Order of two Bloch levels at Γ in a tetragonal lattice with space group P4₃2₁2

A particle in the infinite continuum has H = −∇² + V, with

V = −2.5 C₁ + C₂
C₁ = sin(x + y) cos z + sin(x − y) sin z
C₂ = sin 2x sin y + sin x sin 2y

The coordinates are the phases bᵢ·r of the cell's reciprocal basis, so ∇² = ∂x² + ∂y² + 1.5∂z², with energies in units of ħ²b₁²/2m. Reciprocal vectors G = (h, j, l) have integer entries, and |G|² = h² + j² + 1.5l².

At Bloch vector k = (0, 0, 0), sector A is odd under (x, y, z) → (−x + π, y + π, −z + 3π/2) and (−y + π, x + π, z + 3π/2). Sector B is even under (−y, −x, −z + π), and odd under (−x, −y, z + π). Bound their lowest levels, E_A and E_B, and Δ = E_B − E_A.

Bounds are rounded outwards (lower ones down, upper ones up). Percentages, and bounds on Δ for this V, come from the printed numbers.

Term by term V ≥ −(2.5×2 + 1×2) = −7, and subdividing the cell proves V ≥ v = −4.09.

Sector A has symmetrized waves of kinetic energy 1, 2, 2.5, …, of which 15 are needed.

function | kinetic energy t | mean square
f₁ = cos x + cos y | 1 | 1
f₂ = sin x sin y | 2 | 1/4
f₃ = sin x cos z + sin x sin z + sin y cos z − sin y sin z | 2.5 | 1
f₄ = sin(x + y) cos z − sin(x − y) sin z | 3.5 | 1/2
f₅ = cos 2x cos y + cos x cos 2y | 5 | 1/2
f₆ = sin 2x cos z − sin 2x sin z + sin 2y cos z + sin 2y sin z | 5.5 | 1
f₇ = sin(2x + y) cos z + sin(2x − y) sin z + sin(x + 2y) cos z + sin(x − 2y) sin z | 6.5 | 1
f₈ = cos x sin 2z − cos y sin 2z | 7 | 1/2
f₉ = sin 2x sin 2y | 8 | 1/4
f₁₀ = sin(2x + 2y) cos z − sin(2x − 2y) sin z | 9.5 | 1/2
f₁₁ = sin 3x sin y + sin x sin 3y | 10 | 1/2
f₁₂ = sin 2x sin y cos 2z + sin x sin 2y cos 2z | 11 | 1/4
f₁₃ = cos 2x cos y sin 2z − cos x cos 2y sin 2z | 11 | 1/4
f₁₄ = sin(3x + y) sin z − sin(3x − y) cos z − sin(x + 3y) sin z + sin(x − 3y) cos z | 11.5 | 1
f₁₅ = sin(3x + y) cos z − sin(3x − y) sin z + sin(x + 3y) cos z − sin(x − 3y) sin z | 11.5 | 1

C₁f₁ = (1/2) f₃ + (1/2) f₇
C₂f₁ = f₂ + f₉ + (1/2) f₁₁
Vf₁ = f₂ − 1.25 f₃ − 1.25 f₇ + f₉ + 0.5 f₁₁
C₁f₃ = (1/2) f₁ − (1/2) f₅ − (1/2) f₈ + (1/2) f₁₂ − (1/2) f₁₃
C₂f₃ = (1/2) f₄ + (1/2) f₆ − (1/2) f₁₀ − (1/4) f₁₄ − (1/4) f₁₅
Vf₃ = −1.25 f₁ + 0.5 f₄ + 1.25 f₅ + 0.5 f₆ + 1.25 f₈ − 0.5 f₁₀ − 1.25 f₁₂ + 1.25 f₁₃ − 0.25 f₁₄ − 0.25 f₁₅

So f₁ has energy θ = 1, and squared couplings (after normalization) w₂ = 1²/4 = 0.25, w₃ = 1.25² = 1.5625, w₇ = 1.25² = 1.5625, w₉ = 1²/4 = 0.25 and w₁₁ = 0.5²/2 = 0.125. Orthogonal to f₁ and f₃, H ≥ t + v ≥ 2 − 4.09 = −2.09. So E = −2.2 is a lower bound if the Schur complement of H − E on f₁ and f₃ is nonnegative. Each other function lowers that by at most the product of its couplings over t + v − E, which leaves [[a, b], [b, c]], with
a = 3.2 − 0.25/0.11 − 1.5625/4.61 − 0.25/6.11 − 0.125/8.11 ≥ 0.532
c = 4.7 − 0.125/1.61 − 0.78125/3.11 − 0.25/3.61 − 0.78125/5.11 − 0.125/7.61 − 0.78125/9.11 − 0.125/9.61 ≥ 4.033
b = −1.25
As a > 0 and ac ≥ b², E_A ≥ −2.2. From above, f₁ + u f₃ has energy (1 − 2.5 u + 2.5 u²)/(1 + u²), and u = 0.57 gives E_A ≤ 0.30.

Sector B starts at t = 1, 1.5, 2, …, of which 17 are needed.

function | t | mean square
g₁ = sin x − sin y | 1 | 1
g₂ = sin(x − y) | 2 | 1/2
g₃ = cos x cos z − cos y cos z | 2.5 | 1/2
g₄ = cos x sin z + cos y sin z | 2.5 | 1/2
g₅ = sin 2x − sin 2y | 4 | 1
g₆ = sin(2x + y) − sin(x + 2y) | 5 | 1
g₇ = cos(2x + y) cos z − cos(x + 2y) cos z | 6.5 | 1/2
g₈ = cos(2x − y) sin z + cos(x − 2y) sin z | 6.5 | 1/2
g₉ = sin x sin 2z + sin y sin 2z | 7 | 1/2
g₁₀ = sin x cos 2z − sin y cos 2z | 7 | 1/2
g₁₁ = sin(2x − 2y) | 8 | 1/2
g₁₂ = sin(3x + y) − sin(x + 3y) | 10 | 1
g₁₃ = sin(3x − y) + sin(x − 3y) | 10 | 1
g₁₄ = sin(2x + y) cos 2z − sin(x + 2y) cos 2z | 11 | 1/2
g₁₅ = sin(2x − y) sin 2z − sin(x − 2y) sin 2z | 11 | 1/2
g₁₆ = cos(3x + y) cos z − cos(x + 3y) cos z | 11.5 | 1/2
g₁₇ = cos(3x − y) cos z − cos(x − 3y) cos z | 11.5 | 1/2

C₁g₁ = −(1/2) g₃ + (1/2) g₄ − (1/2) g₇ − (1/2) g₈
C₂g₁ = −(1/2) g₂ − (1/2) g₅ + (1/2) g₁₁ − (1/4) g₁₂ + (1/4) g₁₃
Vg₁ = −0.5 g₂ + 1.25 g₃ − 1.25 g₄ − 0.5 g₅ + 1.25 g₇ + 1.25 g₈ + 0.5 g₁₁ − 0.25 g₁₂ + 0.25 g₁₃
C₁g₃ = −(1/4) g₁ + (1/4) g₆ − (1/4) g₉ − (1/4) g₁₀ + (1/4) g₁₄ + (1/4) g₁₅
C₂g₃ = −(1/4) g₁₆ + (1/4) g₁₇
Vg₃ = 0.625 g₁ − 0.625 g₆ + 0.625 g₉ + 0.625 g₁₀ − 0.625 g₁₄ − 0.625 g₁₅ − 0.25 g₁₆ + 0.25 g₁₇

Here θ = 1, and w₂ = 0.5²/2 = 0.125, w₃ = 1.25²/2 = 0.78125, w₄ = 1.25²/2 = 0.78125, w₅ = 0.5² = 0.25, w₇ = 1.25²/2 = 0.78125, w₈ = 1.25²/2 = 0.78125, w₁₁ = 0.5²/2 = 0.125, w₁₂ = 0.25² = 0.0625 and w₁₃ = 0.25² = 0.0625. Keeping g₁ and g₃, with E = −2.6 below 1.5 − 4.09:
a = 3.6 − 0.125/0.51 − 0.78125/1.01 − 0.25/2.51 − 1.5625/5.01 − 0.125/6.51 − 0.125/8.51 ≥ 2.136
c = 2.55 − 0.390625/3.51 − 0.390625/5.51 − 0.390625/9.51 − 0.0625/10.01 ≥ 2.32
b = 0.625
As a > 0 and ac ≥ b², E_B ≥ −2.6. From above, g₁ + u g₃ has energy (1 + 1.25 u + 1.25 u²)/(1 + 0.5 u²), and u = −0.65 gives E_B ≤ 0.60.

So far −2.9 ≤ Δ ≤ 2.8, which leaves the order open. Now let P project on a sector's n functions of least kinetic energy, listed above or not. Ritz's upper bound ignores the rest. Schur's lower bound keeps the couplings to them, but lowers V to −4.09 among them. Aronszajn's lowers W = V + 4.09 ≥ 0 to WP(PWP)⁻¹PW, and also bounds the second level, which Temple's inequality needs.

sector | n | Ritz (upper) | Schur | Aronszajn | Temple | (upper − best lower)/splitting | time
A | 1 | 1.00 | −2.36 | −2.12 | no bound | 8276% | 4 ms
A | 3 | 0.19 | −0.82 | −0.66 | no bound | 2255% | 4 ms
A | 7 | 0.07 | −0.51 | −0.41 | −1.46 | 1273% | 5 ms
A | 16 | −0.188 | −0.242 | −0.236 | −0.422 | 127% | 5 ms
A | 38 | −0.2222 | −0.2247 | −0.2245 | −0.2440 | 6.1% | 8 ms
A | 84 | −0.224143 | −0.224157 | −0.224156 | −0.224362 | 0.034% | 17 ms
A | 187 | −0.22415478 | −0.22415480 | −0.22415480 | −0.22415501 | 5.3×10⁻⁵% | 69 ms
B | 1 | 1.00 | −2.60 | −2.60 | no bound | 9549% | 4 ms
B | 3 | 0.39 | −2.19 | −1.79 | no bound | 5782% | 5 ms
B | 7 | 0.15 | −0.94 | −0.62 | no bound | 2042% | 5 ms
B | 16 | −0.14 | −0.35 | −0.32 | −3.71 | 477% | 7 ms
B | 38 | −0.248 | −0.267 | −0.266 | −0.647 | 48% | 10 ms
B | 87 | −0.26145 | −0.26193 | −0.26191 | −0.28127 | 1.2% | 28 ms
B | 193 | −0.2618523 | −0.2618552 | −0.2618551 | −0.2620591 | 0.0074% | 0.1 s
B | 315 | −0.26185480 | −0.26185486 | −0.26185487 | −0.26185990 | 0.00016% | 0.3 s

Hence −0.03770008 ≤ Δ ≤ −0.03770000, and B is lower. Among all the levels at this k (uncertified), E_A is band 4 and E_B is shared by bands 2 and 3.

First-order perturbation theory gives Δ = 0, missing the splitting. Second order gives 1 − 0.25/1 − 1.5625/1.5 − 1.5625/5.5 − 0.25/7 − 0.125/9 ≈ −0.6254 for A, which is provably too low, by about 1064% of |Δ|. For B it gives 1 − 0.125/1 − 1.5625/1.5 − 0.25/3 − 1.5625/5.5 − 0.125/7 − 0.125/9 ≈ −0.5658, which is provably too low, by about 806% of |Δ|.

With λV in place of V, the two unrounded second-order sums predict Δ ≈ 0.05952 λ².

λ | predicted | certified Δ
−1 | 0.0595 | [−0.0378, −0.0377]
0.25 | 0.00372 | [0.00208, 0.00209]
0.5 | 0.0149 | [−0.00322, −0.00321]
1 | 0.0595 | [−0.0378, −0.0377]
2 | 0.238 | [−0.0588, −0.0587]
4 | 0.952 | [−0.0346, −0.0342]

By continuity the two levels cross between λ = 0.25 and 0.5.